Order of two Bloch levels at M in a tetragonal lattice with space group P4₂/n

A particle in the infinite continuum has H = −∇² + V, with

V = 0.4 C₁ − 0.4 C₂ + 0.2 C₃
C₁ = sin x sin y
C₂ = cos x cos y cos z
C₃ = sin(2x − y) sin z − sin(x + 2y) sin z

The coordinates are the phases bᵢ·r of the cell's reciprocal basis, so ∇² = ∂x² + ∂y² + 1.5∂z², with energies in units of ħ²b₁²/2m. Reciprocal vectors G = (h, j, l) have integer entries, and |G|² = h² + j² + 1.5l².

At Bloch vector k = (1/2, 1/2, 0), sector A is even under (x, y, z) → (y + π, −x, z + π). Sector B is even under (−y + π, x, −z + π). Bound their lowest levels, E_A and E_B, and Δ = E_B − E_A.

Bounds are rounded outwards (lower ones down, upper ones up), and each term in a sum's upper bound is rounded up. Percentages and bounds on Δ come from the printed numbers.

Term by term V ≥ −(0.4×1 + 0.4×1 + 0.2×2) = −1.2, and subdividing the cell proves V ≥ v = −0.593.

Sector A has symmetrized waves of kinetic energy 0.5, 2, 2, …, of which twelve are needed.

function | kinetic energy t | mean square
f₁ = cos(x/2 + y/2) + sin(x/2 − y/2) | 0.5 | 1
f₂ = cos(x/2 + y/2) cos z − sin(x/2 − y/2) cos z | 2 | 1/2
f₃ = sin(3x/2 + y/2) − cos(x/2 − 3y/2) | 2.5 | 1
f₄ = cos(3x/2 − y/2) + sin(x/2 + 3y/2) | 2.5 | 1
f₅ = sin(3x/2 + y/2) cos z + cos(x/2 − 3y/2) cos z | 4 | 1/2
f₆ = cos(3x/2 − y/2) cos z − sin(x/2 + 3y/2) cos z | 4 | 1/2
f₇ = cos(3x/2 − y/2) sin z − sin(x/2 + 3y/2) sin z | 4 | 1/2
f₈ = cos(3x/2 + 3y/2) − sin(3x/2 − 3y/2) | 4.5 | 1
f₉ = cos(3x/2 + 3y/2) cos z + sin(3x/2 − 3y/2) cos z | 6 | 1/2
f₁₀ = cos(3x/2 + 3y/2) sin z + sin(3x/2 − 3y/2) sin z | 6 | 1/2
f₁₁ = sin(5x/2 − y/2) sin z − cos(x/2 + 5y/2) sin z | 8 | 1/2
f₁₂ = cos(5x/2 − 3y/2) sin z + sin(3x/2 + 5y/2) sin z | 10 | 1/2

C₁f₁ = −(1/4) f₁ − (1/4) f₃ + (1/4) f₄ − (1/4) f₈
C₂f₁ = (1/4) f₂ + (1/4) f₅ + (1/4) f₆ + (1/4) f₉
C₃f₁ = (1/2) f₇ + (1/2) f₁₀ + (1/2) f₁₁ − (1/2) f₁₂
Vf₁ = −0.1 f₁ − 0.1 f₂ − 0.1 f₃ + 0.1 f₄ − 0.1 f₅ − 0.1 f₆ + 0.1 f₇ − 0.1 f₈ − 0.1 f₉ + 0.1 f₁₀ + 0.1 f₁₁ − 0.1 f₁₂

So f₁ has energy θ = 0.5 − 0.1 = 0.4, and squared couplings (after normalization) w₂ = 0.1²/2 = 0.005, w₃ = 0.1² = 0.01, w₄ = 0.1² = 0.01, w₅ = 0.1²/2 = 0.005, w₆ = 0.1²/2 = 0.005, w₇ = 0.1²/2 = 0.005, w₈ = 0.1² = 0.01, w₉ = 0.1²/2 = 0.005, w₁₀ = 0.1²/2 = 0.005, w₁₁ = 0.1²/2 = 0.005 and w₁₂ = 0.1²/2 = 0.005. Orthogonal to f₁, H ≥ t + v ≥ 2 − 0.593 = 1.407. By the Schur complement, any E below 1.407 with Σ w/(t + v − E) ≤ θ − E is a lower bound. At E = 0.37 the sum is 0.005/1.037 + 0.02/1.537 + 0.015/3.037 + 0.01/3.537 + 0.01/5.037 + 0.005/7.037 + 0.005/9.037 ≤ 0.0049 + 0.0131 + 0.0050 + 0.0029 + 0.0020 + 0.0008 + 0.0006 = 0.0293, and θ − E = 0.03, so E_A ≥ 0.37. Temple's inequality, with variance Σw = 0.07 and the second level at least 1.407, gives 0.4 − 0.07/1.007 ≥ 0.330. V averages 0 in f₃, so f₁ + u f₃ has energy (0.4 − 0.2 u + 2.5 u²)/(1 + u²), and u = 0.048 gives E_A ≤ 0.396.

Sector B starts at t = 0.5, 2, 2, …, of which twelve are needed.

function | t | mean square
g₁ = sin(x/2 + y/2) + cos(x/2 − y/2) | 0.5 | 1
g₂ = sin(x/2 + y/2) cos z − cos(x/2 − y/2) cos z | 2 | 1/2
g₃ = cos(3x/2 + y/2) + sin(x/2 − 3y/2) | 2.5 | 1
g₄ = sin(3x/2 − y/2) − cos(x/2 + 3y/2) | 2.5 | 1
g₅ = cos(3x/2 + y/2) cos z − sin(x/2 − 3y/2) cos z | 4 | 1/2
g₆ = sin(3x/2 − y/2) sin z − cos(x/2 + 3y/2) sin z | 4 | 1/2
g₇ = sin(3x/2 − y/2) cos z + cos(x/2 + 3y/2) cos z | 4 | 1/2
g₈ = sin(3x/2 + 3y/2) − cos(3x/2 − 3y/2) | 4.5 | 1
g₉ = sin(3x/2 + 3y/2) sin z − cos(3x/2 − 3y/2) sin z | 6 | 1/2
g₁₀ = sin(3x/2 + 3y/2) cos z + cos(3x/2 − 3y/2) cos z | 6 | 1/2
g₁₁ = cos(5x/2 − y/2) sin z + sin(x/2 + 5y/2) sin z | 8 | 1/2
g₁₂ = sin(5x/2 − 3y/2) sin z + cos(3x/2 + 5y/2) sin z | 10 | 1/2

C₁g₁ = (1/4) g₁ − (1/4) g₃ + (1/4) g₄ − (1/4) g₈
C₂g₁ = −(1/4) g₂ + (1/4) g₅ + (1/4) g₇ + (1/4) g₁₀
C₃g₁ = (1/2) g₆ − (1/2) g₉ − (1/2) g₁₁ + (1/2) g₁₂
Vg₁ = 0.1 g₁ + 0.1 g₂ − 0.1 g₃ + 0.1 g₄ − 0.1 g₅ + 0.1 g₆ − 0.1 g₇ − 0.1 g₈ − 0.1 g₉ − 0.1 g₁₀ − 0.1 g₁₁ + 0.1 g₁₂

Here θ = 0.5 + 0.1 = 0.6, and w₂ = 0.1²/2 = 0.005, w₃ = 0.1² = 0.01, w₄ = 0.1² = 0.01, w₅ = 0.1²/2 = 0.005, w₆ = 0.1²/2 = 0.005, w₇ = 0.1²/2 = 0.005, w₈ = 0.1² = 0.01, w₉ = 0.1²/2 = 0.005, w₁₀ = 0.1²/2 = 0.005, w₁₁ = 0.1²/2 = 0.005 and w₁₂ = 0.1²/2 = 0.005. E must stay below 2 − 0.593 = 1.407. At E = 0.567 the sum is 0.005/0.84 + 0.02/1.34 + 0.015/2.84 + 0.01/3.34 + 0.01/4.84 + 0.005/6.84 + 0.005/8.84 ≤ 0.0060 + 0.0150 + 0.0053 + 0.0030 + 0.0021 + 0.0008 + 0.0006 = 0.0328, and θ − E = 0.033, so E_B ≥ 0.567. Temple's inequality, with variance Σw = 0.07, gives 0.6 − 0.07/0.807 ≥ 0.513. V averages 0 in g₃, so g₁ + u g₃ has energy (0.6 − 0.2 u + 2.5 u²)/(1 + u²), and u = 0.052 gives E_B ≤ 0.595.

So far 0.171 ≤ Δ ≤ 0.225, which already puts A lower. Now let P project on a sector's n functions of least kinetic energy, listed above or not. Ritz's upper bound ignores the rest. Schur's lower bound keeps the couplings to them, but lowers V to −0.593 among them. Aronszajn's lowers W = V + 0.593 ≥ 0 to WP(PWP)⁻¹PW, and also bounds the second level, which Temple's inequality needs.

sector | n | Ritz (upper) | Schur | Aronszajn | Temple | (upper − best lower)/splitting | time
A | 1 | 0.400 | 0.371 | 0.372 | 0.330 | 14% | 4 ms
A | 3 | 0.397 | 0.373 | 0.374 | 0.351 | 12% | 5 ms
A | 9 | 0.3838 | 0.3773 | 0.3774 | 0.3623 | 3.2% | 5 ms
A | 20 | 0.37864 | 0.37802 | 0.37802 | 0.37490 | 0.31% | 6 ms
A | 47 | 0.3780653 | 0.3780614 | 0.3780614 | 0.3780252 | 0.0020% | 11 ms
B | 1 | 0.600 | 0.567 | 0.568 | 0.513 | 16% | 4 ms
B | 3 | 0.597 | 0.568 | 0.570 | 0.545 | 14% | 4 ms
B | 9 | 0.5810 | 0.5749 | 0.5750 | 0.5617 | 3.0% | 5 ms
B | 20 | 0.57626 | 0.57568 | 0.57568 | 0.57284 | 0.29% | 6 ms
B | 47 | 0.5757241 | 0.5757198 | 0.5757199 | 0.5756809 | 0.0021% | 12 ms
B | 106 | 0.57572007 | 0.57572004 | 0.57572004 | 0.57571962 | 1.5×10⁻⁵% | 32 ms

Hence 0.19765474 ≤ Δ ≤ 0.19765867, and A is lower. Among all the levels at this k (uncertified), E_A is shared by bands 1 and 2 and E_B is shared by bands 3 and 4.

First-order perturbation theory gives Δ = 0.2. Second order gives 0.4 − 0.005/1.5 − 0.02/2 − 0.015/3.5 − 0.01/4 − 0.01/5.5 − 0.005/7.5 − 0.005/9.5 ≈ 0.37687 for A, which is provably too low, by about 0.60% of |Δ|. For B it gives 0.6 − 0.005/1.5 − 0.02/2 − 0.015/3.5 − 0.01/4 − 0.01/5.5 − 0.005/7.5 − 0.005/9.5 ≈ 0.57687, which is provably too high, by about 0.58% of |Δ|.

Against E_A ≈ 0.378062 (from a more precise calculation), at n = 9 the Ritz value, 0.383738, is 0.005676 too high and the Schur bound, 0.377349, is 0.000713 too low. The omitted part of the state has mean kinetic energy 5.5 and mean potential −0.03 (uncertified), where the bound assumes −0.593. Giving every omitted function the least of their kinetic energies, 4.5, makes the Schur bound 0.374813, which multiplies its error by 4.6. Using the floor −1.2 instead makes the Schur bound 0.376332, which multiplies its error by 2.4.